Quantum free energy of scalar vibrations on a two-dimensional net with coordination 5, 6 and 7 at T = 1/8

The infinite net has sites A, B and C in each cell (r₁,r₂). The bonds are A–B, A–B(0,−1), A–B(0,1), A–C, A–C(0,−1), B–B(0,1), B–C(1,0), B–C(1,−1), C–C(0,1) and their translates, where a bare letter means cell 0. Each site has one displacement u, with mass 2 on A and 1 on B, C. Bonds have energy ½κ(u − u′)², with κ = 1 on every bond. With ħ and Boltzmann's constant 1, bound W, the excess of the quantum over the classical free energy per mode.

Bounds are rounded outwards (lower ones down, upper ones up), and the gaps between them come from the printed numbers.

W is the mean of g = T ln(sinh y/y), y = 4√x, over the eigenvalues x = ω² of D, the matrix of force constants with each row divided by the mass of its site. As a sum of T ln(1 + x/ν²) over Matsubara frequencies ν, g(x) has derivatives of alternating sign. The absolute entries of D map the site weights (1, 4, 3) to (23/2, 45, 34), at most 23/2 times as much, so x ≤ 23/2.

Site A has five springs to mass 1, so Dᵢᵢ = 5/2 and (D²)ᵢᵢ = (5/2)² + 5×1/2 = 35/4.
Site B has three springs to mass 2 and four springs to mass 1, so Dᵢᵢ = 7 and (D²)ᵢᵢ = 7² + 3×1/2 + 4×1 = 109/2.
Site C has two springs to mass 2 and four springs to mass 1, so Dᵢᵢ = 6 and (D²)ᵢᵢ = 6² + 2×1/2 + 4×1 = 41.

For k = 0, 1, …, the moments mₖ = ⟨xᵏ⟩ begin 1, 31/6, 139/4, 6223/24, 32459/16, 521157/32, 8506843/64, 421595695/384. The means of (23/2 − x)xᵏ begin 19/3, 74/3, 421/3, 5719/6, 28175/4, 434971/8.

A Gauss, Radau or Lobatto rule replaces the spectrum by a few weighted nodes with the same moments up to order K, fixing none, one or both ends of x's range as nodes. The others are the roots of a polynomial that is orthogonal under the weight which vanishes at those ends. The rule integrates a Hermite interpolant of g, whose remainder has one sign, so rules with a node at 0 give lower bounds and the others upper bounds.
K = 1: Lobatto gives (38/69) g(0) + (31/69) g(23/2), so W ≥ 0.576.
   Gauss gives g(31/6), so W ≤ 0.774.
K = 2: Radau gives (290/1251) g(0) + (961/1251) g(417/62), so W ≥ 0.704.
   Radau gives (722/867) g(74/19) + (145/867) g(23/2) ≈ 0.535 + 0.215, so W ≤ 0.750.
K = 3: Lobatto gives 0.1737 g(0) + 0.7461 g(421/74) + 0.08015 g(23/2) ≈ 0 + 0.6148 + 0.1028, so W ≥ 0.717.
   Gauss, from the roots of 10x² − 99x + 164, gives 0.4619 g((99 − √3241)/20) + 0.5381 g((99 + √3241)/20) ≈ 0.1934 + 0.5423, so W ≤ 0.736.
K = 4: Radau, from the roots of 2378x² − 26481x + 58765, gives 0.07797 g(0) + 0.454457 g(3.05998) + 0.46757 g(8.0758) ≈ 0 + 0.24759 + 0.48179, so W ≥ 0.7293.
   Radau, from the roots of 1682x² − 15451x + 22908, gives 0.4123 g(1.859) + 0.5651 g(7.327) + 0.02257 g(23/2) ≈ 0.1579 + 0.5476 + 0.0290, so W ≤ 0.7345.
K = 5: Lobatto, from the roots of 34362x² − 359863x + 719516, gives 0.06072 g(0) + 0.4278 g(2.691) + 0.5021 g(7.782) + 0.009429 g(23/2) ≈ 0 + 0.2132 + 0.5054 + 0.0121, so W ≥ 0.7307.
   Gauss, from the roots of 27492x³ − 395444x² + 1563429x − 1464484, gives 0.2840 g(1.361) + 0.3253 g(4.708) + 0.3907 g(8.315) ≈ 0.0864 + 0.2369 + 0.4100, so W ≤ 0.7333.
K = 6: Radau, from the roots of 2928968x³ − 48294030x² + 235205649x − 308345331, gives 0.038518 g(0) + 0.3529 g(2.104) + 0.28604 g(5.893) + 0.32250 g(8.4916) ≈ 0 + 0.1478 + 0.2411 + 0.3429, so W ≥ 0.7318.
   Radau, from the roots of 12058752x³ − 160373286x² + 565614745x − 464228372, gives 0.23562 g(1.1812) + 0.322059 g(4.0289) + 0.438577 g(8.0892) + 0.00374561 g(23/2) ≈ 0.0643 + 0.2115 + 0.4524 + 0.0048, so W ≤ 0.7330.

Gaps are relative to the last row's midpoint, W ≈ 0.732, and some odd K are skipped.
K | W ≥ | W ≤ | gap/W
6 | 0.7318 | 0.7330 | 0.16%
7 | 0.73207 | 0.73267 | 0.082%
8 | 0.73230 | 0.73260 | 0.041%
10 | 0.732428 | 0.732501 | 0.010%
12 | 0.732454 | 0.732477 | 0.0031%
14 | 0.7324617 | 0.7324682 | 0.00089%
16 | 0.7324642 | 0.7324662 | 0.00027%
18 | 0.73246485 | 0.73246550 | 8.9×10⁻⁵%
These rules and 20 exact moments took 0.2 s. The Wigner–Kirkwood series begins 31/18 − 278/45 + 56896/1215 − 296768/675 ≈ −397.3, with growing terms. Over a range of T, K = 8 gives:
T | W ≥ | W ≤
1/2 | 0.363310 | 0.363311
1/4 | 0.557113 | 0.557125
1/8 | 0.73230 | 0.73260
1/16 | 0.8619 | 0.8632
1/32 | 0.9478 | 0.9501

The derivatives of √x and ln x alternate too, so the K = 18 rules put the zero-point energy per mode at 1.07898 ≤ ⟨ω⟩/2 ≤ 1.07941. For the classical free energy T⟨ln(ω/T)⟩ they give only the upper bound 0.3469, since the lower rule has a node at ω = 0.